Pair binding on a seven-site cluster with eight bonds in the repulsive Hubbard model, over a range of U

The seven sites have one orbital each, and the eight bonds are 1–2–3–4–5–6, 1–4, 2–5 and 5–7. The Hamiltonian is H = −t Σ hᵢⱼ + U Σ nᵢ↑nᵢ↓, where hᵢⱼ = Σσ (c†ᵢσ cⱼσ + h.c.) hops along a bond. Here t = 1, so energies are in units of t.

E(N) is the lowest energy of this finite model with N electrons, and Δ = E(6) + E(4) − 2E(5) is negative when a pair binds. What is its sign throughout 0.5 ≤ U ≤ 3?

Lower bounds are rounded down, intervals where Δ's sign is proved are rounded inwards, and those that contain a change of sign outwards. Percentages come from the printed intervals.

The one-electron levels are ±2.613, ±1.082 and 0 (three times), so five free electrons leave an open shell, with one in the three orbitals at 0. Values on a grid prove nothing in between, but each E is a minimum of functions linear in U, and so is concave. It therefore lies above the chord through any two lower bounds, between their points, and below the straight line ⟨H(U)⟩ of any one trial state, whose slope is that state's number of doubly occupied sites. The lower bounds below come from verified Cholesky factorizations (the numbers of multiplets are 441 for N = 4, 735 for N = 5 and 1225 for N = 6; 1.2 s in all), and the lines from the lowest state at each point, rounded upwards.

U | E(4) ≥ | line above E(4) | E(5) ≥ | line above E(5) | E(6) ≥ | line above E(6)
0.5 | −7.1012 | −7.3692 + 0.5362U | −6.9818 | −7.3632 + 0.7629U | −6.8654 | −7.3557 + 0.9809U
2 | −6.4601 | −7.1295 + 0.3348U | −6.0623 | −7.0219 + 0.4799U | −5.6617 | −6.9561 + 0.6473U
2.2 | −6.3951 | −7.0877 + 0.3149U | −5.9693 | −6.9594 + 0.4502U | −5.5358 | −6.8837 + 0.6128U
2.5 | −6.3049 | −7.0235 + 0.2875U | −5.8405 | −6.8629 + 0.4091U | −5.3593 | −6.7711 + 0.5648U
3 | −6.1713 | −6.9155 + 0.2482U | −5.6514 | −6.6995 + 0.3494U | −5.0950 | −6.5773 + 0.4942U

The lines above E(5) from U = 2.5 and 3 meet at U ≈ 2.737, at a height of −5.7432. The rival chord, under the mean of E(4) and E(6), is at −5.7378 there and clears both ends too, so Δ > 0 on that whole interval. Between U = 0.5 and 2, the chord under E(5) minus the line −7.36245 + 0.75855U above the mean of E(4) and E(6) goes from 0.001375 to −0.21695, which gives Δ < 0 from 0.5 up to 0.509. Between U = 2 and 0.5, the chord under the mean of E(4) and E(6) minus the line −7.0219 + 0.4799U above E(5) goes from 0.0012 to −0.20135, which gives Δ > 0 from 2 down to 1.992. The points were chosen one at a time, each near the middle of a stretch that was still open, skipping any where Δ is numerically near 0 at both ends. Using every interval's chords and the lines from its two ends, they decide this much:

point added | proved | share of the range left open
0.5 and 3 | Δ < 0 on (0.5, 0.506); Δ > 0 on (2.905, 3) | 96%
2 | Δ < 0 on (0.5, 0.509); Δ > 0 on (1.992, 2.023) and (2.769, 3) | 89%
2.5 | Δ < 0 on (0.5, 0.509); Δ > 0 on (1.992, 2.053) and (2.335, 3) | 71%
2.2 | Δ < 0 on (0.5, 0.509); Δ > 0 on (1.992, 3) | 59%

Δ changes sign somewhere in 0.509 ≤ U ≤ 1.992. Repulsion alone thus binds a pair here: at U = 0.5, two copies of the cluster gain at least 0.0027 (in units of t) by holding 4 and 6 electrons instead of 5 each.